Bose–Hubbard model on the ABB chain at filling 1/2

Each site of the infinite ABB chain (the pattern A, B, B repeats) holds any number of bosons, n = b†b. An A site (1/3 of all) has 2 AB bonds, and a B site has 1 AB bond and 1 BB bond.
H = −Σ_AB K_ij − Σ_BB K_ij + Σ u_i, with K_ij = b_i†b_j + h.c. and u = ¾n(n − 1), to which B sites add (1/3)n.
Bound e, the lowest energy per site at mean density ⟨n⟩ = 1/2.

Bounds and percentage ranges are rounded outwards (lower ends down, upper ends up). Gaps and other percentages come from the printed numbers.

Anderson's bound writes H as a sum of overlapping cluster Hamiltonians h, each at least its lowest level. A chemical potential handles the density: replacing u by v = u + 1.2n shifts e by 0.6. Each h conserves N = Σ n, so small N can be diagonalized (levels at or near the minimum are rounded down, to certified floors). For the tail of large N, h is bounded by a sum of one-site floors, since ±K_ij ≤ n_i + n_j.
An AB bond, from A to B, has h = −K₁₂ + ½v₁ + ½v₂. On |0, 2⟩, |1, 1⟩, |2, 0⟩ it is [137/60, −√2, 0; −√2, 41/30, −√2; 0, −√2, 1.95]. For N = 0…2 the lowest levels are 0, −0.32014, −0.2979. For whole n the floor is 0.375n² − 0.775n ≥ 0.35n − 0.75 on A and 0.375n² − (73/120)n ≥ 0.35n − 7/12 on B, so h ≥ 0.35N − 4/3, which is at least −0.28334 from N = 3 on.
A BB bond has h = −K₁₂ + ½(v₁ + v₂). On |1, 1⟩, |2, 0⟩ (symmetrized) it is [23/15, −2; −2, 137/60]. For N = 0…2 the lowest levels are 0, −0.23334, −0.1265. For whole n the floor is 0.375n² − (73/120)n ≥ 0.6n − 11/12 on each end, so h ≥ 0.6N − 11/6, which is at least −0.03334 from N = 3 on.
So e ≥ −0.6 + 2/3 × (−0.32014) + 1/3 × (−0.23334) ≥ −0.8913.

For the star of bonds around an A site, let h be 0.57u + 0.74n at the centre, plus the mean of 0.54u + 0.74n − 1.08K over its 2 AB neighbours. For N = 0…3 the lowest levels are 0, −0.1764, −0.18077, −0.0255. For whole n the floor is 0.4275n² − 0.7675n ≥ 0.33n − 0.67 on the centre and 0.2025n² − 0.2825n ≥ 0.33n − 0.415 on each of 2 tips, so h ≥ 0.33N − 1.5, which is at least −0.18 from N = 4 on.
For the star of bonds around a B site, let h be 0.52u + 0.65n at the centre, plus 0.215u + 0.31n − 0.46K for its AB neighbour, plus 0.21u + 0.34n − 0.5K for its BB neighbour. For N = 0…4 the lowest levels are 0, −0.12681, −0.1243, 0.0056, 0.2649. For whole n the floor is 0.39n² − (79/150)n ≥ 0.3n − 131/300 on the centre, 0.16125n² − 0.31125n ≥ 0.3n − 0.5775 on one tip and 0.1575n² − 0.2475n ≥ 0.3n − 0.465 on one tip, so h ≥ 0.3N − 71/48, which is at least 0.02083 from N = 5 on.
The stars add up to H with u replaced by u + 1.36n, so e ≥ −0.68 + 1/3 × (−0.18077) + 2/3 × (−0.12681) ≥ −0.8248.

Trial states bound e from above. The best Gutzwiller product of one-site states that was found has probabilities P(0), P(1), … ≈ 0.525, 0.397, 0.073, 0.005, <0.001, … with |⟨b⟩| = 0.73 on A, and 0.592, 0.350, 0.055, 0.003, <0.001, … with |⟨b⟩| = 0.68 on B. From its unrounded amplitudes, on-site energy 0.2153 and hopping −0.9652 give e ≤ −0.7499. Products of clusters of 2 sites, holding 1/2 of the AB bonds and 1/2 of the BB bonds, give −0.7577. Matrix-product states of bond dimension 2, 4, 8 and 12 give −0.7798, −0.7832, −0.7836 and −0.7837.

In the table, a cluster's bonds first have equal weights within a class, each with its share of its ends. Then each u, n and bond gets its own weight. The chemical potential is optimized for every entry. Sectors up to the listed N are certified one by one, on symmetric states, which hold the lowest level by Perron–Frobenius. An asterisk means that the tail's floor is reached, so a higher N could do better. Reweighting the 8 consecutive sites stalled, so that entry repeats the equal weights' bound. Gaps from the reweighted bounds to −0.7837 are relative to T = 0.965, the size of the hopping energy in the matrix-product state.
clusters | sites | N ≤ | states in the largest sector | e ≥ (equal) | e ≥ (reweighted) | gap | seconds
bonds | 2, 2 | 24 | 25 | −0.8912 | −0.8889 | 11% | 0.3
stars | 3, 3 | 5 | 21 | −0.8285 | −0.8233 | 4.1% | 0.1
4 consecutive sites | 4, 4 | 9 | 220 | −0.8204 | −0.8160* | 3.3% | 0.7
5 consecutive sites | 5, 5 | 8 | 495 | −0.8072 | −0.8014 | 1.8% | 0.6
6 consecutive sites | 6, 6 | 13 | 8568 | −0.8046 | −0.7996 | 1.6% | 5
7 consecutive sites | 7, 7 | 12 | 18564 | −0.7984 | −0.7937* | 1.0% | 9
8 consecutive sites | 8, 8 | 14 | 116280 | −0.7982 | −0.7982 | 1.5% | 150

For the 7 consecutive sites, leaving the weights of n, of u or of the bonds unoptimized gives −0.7955, −0.7966 or −0.7968. With all weights free, also making equivalent sites agree on every P(n) up to n = 4 adds nothing visible. Thus −0.7937 ≤ e ≤ −0.7837, and the Gutzwiller bound is too high by 3.5% to 4.6% of T.

With the hopping scaled by s, using reweighted 5 consecutive sites:
s | e ≥ | Gutzwiller e ≤ | its largest |⟨b⟩|
1/4 | −0.0987 | −0.0663 | 0.68
1/2 | −0.3222 | −0.2786 | 0.73
3/4 | −0.5592 | −0.5107 | 0.73
5/4 | −1.0462 | −0.9926 | 0.73
3/2 | −1.2924 | −1.2372 | 0.73
2 | −1.7874 | −1.7300 | 0.72
As e is concave in s, the true hopping energy at s = 1 is at least (−1.7874 + 0.7837)/1 = −1.0037 and at most (−0.7837 + 0.3222)/0.5 = −0.923.